A particle in a polyiamond of 36 triangles

·· ·· ·· ▲A ·· ·· ·· ·· ·· ··
·· ·· ▲B ▼C ▲D ▼E ·· ·· ·· ··
▼F ▲G ▼H ▲I ▼J ▲K ▼L ▲M ·· ··
▲N ▼O ▲P ▼Q ▲R ▼S ▲T ▼U ▲V ▼W
·· ·· ▼X ▲Y ▼Z ▲a ▼b ▲c ▼d ▲e
·· ·· ▲f ▼g ·· ▼h ·· ▼i ▲j ··

These equilateral triangles of side 1 are joined along their common edges. Bound the lowest eigenvalue λ₁ of the continuum −∇² with hard walls. Which corners limit the accuracy?

Bounds are rounded outwards (lower ones down, upper ones up), and the tabulated levels μ are rounded down. Gaps come from the printed bounds.

The area is 9√3, so Faber–Krahn gives λ₁ ≥ 1.165. Along the three lattice directions, chord lengths ℓ are at most (6, 5, 4) in S; (6, 4, 4) in J and K; (5, 4, 4) in O, P, Q and R. Each chord costs at least π²/ℓ², |∇ψ|² is 2/3 of the three squared derivatives' sum, and no triangle, listed or not, has a smaller Σ1/ℓ² than the first, so λ₁ ≥ (2π²/3)(1/36 + 1/25 + 1/16) ≥ 0.8571.

Crouzeix–Raviart functions are linear on each triangle and match only at edge midpoints. Their lowest level μ obeys μu = 16u − 4s, where s sums u over the other edges of an edge's two triangles. By Collatz–Wielandt, the largest s/u for any positive u on the 42 inner edges bounds μ from below:

edge | u | s | s/u ≤
AC | 16 | 24 + 34 = 58 | 3.625
BC | 24 | 16 + 38 + 34 = 88 | 3.667
BH | 38 | 24 + 46 + 67 = 137 | 3.606
CD | 34 | 16 + 24 + 25 + 57 = 122 | 3.589
DE | 25 | 34 + 57 = 91 | 3.640
DJ | 57 | 34 + 25 + 77 + 73 = 209 | 3.667
FG | 24 | 46 + 40 = 86 | 3.584
GH | 46 | 38 + 24 + 40 + 67 = 169 | 3.674
GO | 40 | 24 + 46 + 25 + 51 = 146 | 3.650
HI | 67 | 38 + 46 + 77 + 85 = 246 | 3.672
IJ | 77 | 57 + 67 + 85 + 73 = 282 | 3.663
IQ | 85 | 67 + 77 + 75 + 93 = 312 | 3.671
JK | 73 | 57 + 77 + 49 + 83 = 266 | 3.644
KL | 49 | 73 + 83 + 24 = 180 | 3.674
KS | 83 | 73 + 49 + 95 + 87 = 304 | 3.663
LM | 24 | 49 + 37 = 86 | 3.584
MU | 37 | 24 + 66 + 43 = 133 | 3.595
NO | 25 | 40 + 51 = 91 | 3.640
OP | 51 | 40 + 25 + 75 + 45 = 185 | 3.628
PQ | 75 | 85 + 51 + 45 + 93 = 274 | 3.654
PX | 45 | 51 + 75 + 37 = 163 | 3.623
QR | 93 | 85 + 75 + 95 + 86 = 341 | 3.667
RS | 95 | 83 + 93 + 86 + 87 = 349 | 3.674
RZ | 86 | 93 + 95 + 60 + 67 = 315 | 3.663
ST | 87 | 83 + 95 + 66 + 75 = 319 | 3.667
TU | 66 | 37 + 87 + 75 + 43 = 242 | 3.667
Tb | 75 | 87 + 66 + 64 + 56 = 273 | 3.640
UV | 43 | 37 + 66 + 21 + 34 = 158 | 3.675
VW | 21 | 43 + 34 = 77 | 3.667
Vd | 34 | 43 + 21 + 38 + 20 = 122 | 3.589
XY | 37 | 45 + 60 + 29 = 134 | 3.622
YZ | 60 | 86 + 37 + 29 + 67 = 219 | 3.650
Yg | 29 | 37 + 60 + 8 = 105 | 3.621
Za | 67 | 86 + 60 + 64 + 36 = 246 | 3.672
ab | 64 | 75 + 67 + 36 + 56 = 234 | 3.657
ah | 36 | 67 + 64 = 131 | 3.639
bc | 56 | 75 + 64 + 38 + 28 = 205 | 3.661
cd | 38 | 34 + 56 + 28 + 20 = 138 | 3.632
ci | 28 | 56 + 38 + 8 = 102 | 3.643
de | 20 | 34 + 38 = 72 | 3.600
fg | 8 | 29 | 3.625
ij | 8 | 28 | 3.500

So μ ≥ 16 − 4×158/43 = 56/43, from UV. Liu's bound 1/λ₁ ≤ 1/μ + (0.1893h)² allows for what such functions miss on triangles of side h. With h = 1 it gives λ₁ ≥ 1.244. From above, take a continuous piecewise linear ψ with these values on the lattice with h = 1/2, where dots lie on the wall:

                 ·
               ·   ·
             ·   2   ·   ·   ·
           ·   4   5   3   ·
 ·   ·   ·   7  10   9   ·   ·   ·
   ·   3   8  13  15  13   9   5   ·
     ·   7  13  18  19  17  13   7   ·   ·   ·
   ·   3   9  15  19  20  17  13   7   2   ·
 ·   ·   ·   8  14  17  17  14   9   5   ·
           ·   7  10  11  10   7   5   2   ·
             ·   3   ·   4   ·   2   ·   ·   ·
           ·   1   ·   ·   ·   ·   0   ·
         ·   ·   ·       ·       ·   ·   ·

With Σψ² = 5641 and Σψψ′ = 15051 over neighbouring pairs, λ₁ ≤ 32(16923 − 15051)/(16923 + 15051) ≤ 1.874. On finer meshes, the same two methods give:

h | edges | μ | lower | upper | gap/upper | time
1/2 | 192 | 1.565 | 1.543 | 1.862 | 17% | 10 ms
1/4 | 816 | 1.6421 | 1.636 | 1.755 | 6.8% | 20 ms
1/8 | 3360 | 1.6727 | 1.671 | 1.718 | 2.7% | 50 ms
1/16 | 13632 | 1.685 | 1.684 | 1.704 | 1.2% | 0.7 s (also bounding λ₂ to λ₅)

The finest mesh also proves λ₂ ≥ ρ = 3.27. For a normalized trial state u of energy Λ < ρ and a field σ with div σ = −Λu, let η² = ∫|σ − ∇u|². Lehmann–Goerisch gives 1/λ₁ ≤ 1/Λ + ρη²/(Λ²(ρ − Λ)).

degree | triangles | η² | lower | upper Λ | gap/upper | time
2 | 144 | 0.035 | 1.647 | 1.7183 | 4.1% | 20 ms
4 | 144 | 0.0088 | 1.681 | 1.700 | 1.1% | 20 ms
2 | 348, graded | 0.00467 | 1.6883 | 1.6980 | 0.57% | 20 ms
4 | 552, graded | 4.15×10⁻⁵ | 1.693859 | 1.693946 | 0.0051% | 70 ms

At a corner of angle θ, ψ grows as r to the power 180°/θ. With degree 4 and no grading, the small triangles that touch singular corners hold these shares of η²:

corner shared by | angle | exponent | share
DEJKL | 300° | 3/5 | 35.6%
YZagh | 300° | 3/5 | 27.5%
abchi | 300° | 3/5 | 21.2%
cdeij | 300° | 3/5 | 4.0%
NOPX | 240° | 3/4 | 3.1%
BFGH | 240° | 3/4 | 2.4%
MUVW | 240° | 3/4 | 2.0%
FGNO | 240° | 3/4 | 1.3%
the other six together | – | – | 2.6%

The rest of the mesh holds 0.3%.